Ground-state bootstrap of a double well coupled to three harmonic modes

On the whole of ℝ⁴, with ħ = 1, H = ½(p_x² + p_y² + p_z² + p_w²) + V and
  V = (x² − 1)² + 0.25y² + x²y² + 3(z − x²)² + (w − z)².
Bound the ground energy E₀ on both sides.

Bounds, including derived ones, are rounded outwards (lower ones down, upper ones up). Widths and growth factors come from the printed numbers, and keep two significant digits.

Expanded, V = 4x⁴ + x²y² − 6x²z − 2x² + 0.25y² + 4z² − 2zw + w² + 1. The ground state is invariant under y → −y and x → −x. The partial derivatives of V are
  V_x = 16x³ + 2xy² − 12xz − 4x
  V_y = 2x²y + 0.5y
  V_z = −6x² + 8z − 2w
  V_w = −2z + 2w
Stationarity, ⟨[H, O]⟩ = 0, gives
  O = xp_x: ⟨p_x²⟩ = 16⟨x⁴⟩ + 2⟨x²y²⟩ − 12⟨x²z⟩ − 4⟨x²⟩
  O = yp_y: ⟨p_y²⟩ = 2⟨x²y²⟩ + 0.5⟨y²⟩
  O = zp_z: ⟨p_z²⟩ = −6⟨x²z⟩ + 8⟨z²⟩ − 2⟨zw⟩
  O = wp_w: ⟨p_w²⟩ = −2⟨zw⟩ + 2⟨w²⟩
  O = p_z: −6⟨x²⟩ + 8⟨z⟩ − 2⟨w⟩ = 0
  O = p_w: −2⟨z⟩ + 2⟨w⟩ = 0
So E₀ = ⟨ε⟩, with ε = 12x⁴ + 3x²y² − 15x²z − 4x² + 0.5y² + 8z² − 4zw + 2w² + 1.

Every state has ⟨O†O⟩ ≥ 0, and the ground state also has ⟨O†[H, O]⟩ ≥ 0, as O cannot lower its energy. For O = ∂_x + W, with a polynomial W, these are ⟨P⟩ ≥ 0 and ⟨N⟩ ≥ 0, where
  P = xV_x + W² − W_x, N = ½V_xx − 2WV_x + 0.5|∇W|², and likewise in the other variables.

From below:
  O = ∂_x + 0.5x: P₁ = 16x⁴ + 2x²y² − 12x²z − 3.75x² − 0.5
  O = ∂_y + 0.7y: P₂ = 2x²y² + 0.99y² − 0.7
  O = ∂_z + 2.7z − 0.5w − 2.3x²: P₃ = 5.29x⁴ − 18.42x²z + 2.3x²w + 15.29z² − 4.7zw + 0.25w² − 2.7
  O = ∂_w − 0.5z + 1.3w − 0.8x²: P₄ = 0.64x⁴ + 0.8x²z − 2.08x²w + 0.25z² − 3.3zw + 3.69w² − 1.3
  ε − 0.5P₁ − 0.5P₂ − 0.5P₃ − 0.5P₄ = 1.035x⁴ + x²y² − 0.19x²z − 0.11x²w − 2.125x² + 0.005y² + 0.23z² + 0.03w² + 3.6
This equals 2.3 + 0.005y² + x²y² + vᵀGv, where the positive pivots of G's Gaussian elimination show that it is a sum of squares:
  v = (w, z, x², 1), G = [0.03, 0, −0.055, 0; 0, 0.23, −0.095, 0; −0.055, −0.095, 1.035, −1.0625; 0, 0, −1.0625, 1.3], pivots ≈ 0.030, 0.23, 0.89, 0.039
Hence E₀ ≥ 2.3.

From above:
  O = ∂_x + 7.7x: N₅ = −246.4x⁴ − 30.8x²y² + 184.8x²z + 85.6x² + y² − 6z + 27.645
  O = ∂_y + 1.9y: N₆ = −7.6x²y² + x² − 1.9y² + 2.055
  O = ∂_z + 2.8z − 0.1w: N₇ = 33.6x²z − 1.2x²w − 44.8z² + 12.8zw − 0.4w² + 7.925
  O = ∂_w − 0.1z + 1.4w + 0.1x²: N₈ = 0.4x²z − 0.4x²w + 0.02x² − 0.4z² + 6zw − 5.6w² + 1.985
  −ε − 0.05N₅ − 0.29N₆ − 0.19N₇ − 0.38N₈ − 0.02V_z − 0.08V_w = 0.32x⁴ + 0.744x²y² − 0.776x²z + 0.38x²w − 0.4576x² + 0.001y² + 0.664z² − 0.712zw + 0.204w² + 0.3z − 0.12w − 5.23825
This equals −5.54 + 0.001y² + 0.744x²y² + vᵀGv:
  v = (w, z, x², 1), G = [0.204, −0.356, 0.19, −0.06; −0.356, 0.664, −0.388, 0.15; 0.19, −0.388, 0.32, −0.2288; −0.06, 0.15, −0.2288, 0.30175], pivots ≈ 0.20, 0.043, 0.069, 0.049
Hence E₀ ≤ 5.54.

Give weight 1 to x and y and weight 2 to z, w and each momentum. Both conditions, for all O up to a total weight, and stationarity, for products of two such O, form a semidefinite program in the moments. Its least and greatest ⟨H⟩ bound E₀, and its duals are checked exactly. The width between the bounds is relative to the zero-point energy, E₀ − min V ≈ 3.91.

constraints | free moments | lower | upper | width | seconds
⟨V⟩ with position moments only | 14 | 0 | none | — | 0.06
weight 2, without ⟨O†[H, O]⟩ ≥ 0 | 11 | 2.53 | none | — | 0.08
weight 2 (12 operators) | 11 | 2.53 | 5.27 | 0.70 | 0.1
weight 3 (28 operators) | 36 | 3.896 | 4.19 | 0.075 | 0.2
weight 4 (72 operators) | 87 | 3.91281 | 3.9147 | 4.8×10⁻⁴ | 3
weight 5 (144 operators) | 226 | 3.9131169 | 3.9131280 | 2.8×10⁻⁶ | 39

Trial states give E₀ ≤ 4.11 (Hartree product) and E₀ ≤ 3.9131255 (20 oscillator states a variable). The bootstrap's upper bound passes the first at weight 4.

With constraints left out at weight 4, each bound's distance from the opposite end of the best interval, [3.9131169, 3.9131255], grows by the factor in brackets:

restriction | lower | upper
momenta appear in no product | 3.860 (×170) | 4.89 (×620)
no O above weight 2 mixes variables | 3.825 (×280) | 4.41 (×310)
⟨O†[H, O]⟩ ≥ 0 only to weight 3, stationarity kept | 3.9059 (×23) | 4.17 (×160)
⟨O†O⟩ only to weight 3 | 3.9090 (×13) | 3.930 (×11)
no O of weight 4 acts on w | 3.91241 (×2.3) | 3.927 (×8.8)

The same constraints bound other means. The further columns are uncertified.

mean of | certified at weight 4 | a loose optimum at weight 2, without ⟨O†[H, O]⟩ ≥ 0 | Hartree product state
z | [0.31437, 0.31522] | 1.06 | 0.26
w | [0.31437, 0.31522] | 1.06 | 0.26
x² | [0.31437, 0.31522] | 1.06 | 0.26
y² | [0.48995, 0.49087] | 0.71 | 0.49
z² | [0.32703, 0.32764] | 1.31 | 0.24
w² | [0.52189, 0.52251] | 1.52 | 0.42
x²y² | [0.13542, 0.13597] | 0 within 10⁻⁴ | 0.13
zw | [0.19476, 0.19538] | 1.19 | 0.068
y²w² | [0.24880, 0.24919] | not fixed | 0.21

The covariance of x² and y² is in [−0.0194, −0.0180], so they are anticorrelated. O = y − 0.05yz − 0.04yw − 0.06x²y + 0.01y³ has zero mean, ⟨O[H, O]⟩ ≤ 0.4717 and ⟨O²⟩ ≥ 0.4642, so E₁ − E₀ ≤ 1.017 (diagonalization gives 1.014). The variance of x is at least 0.314, so the dipole sum rule makes its polarizability at least 4 × 0.314² ≥ 0.394.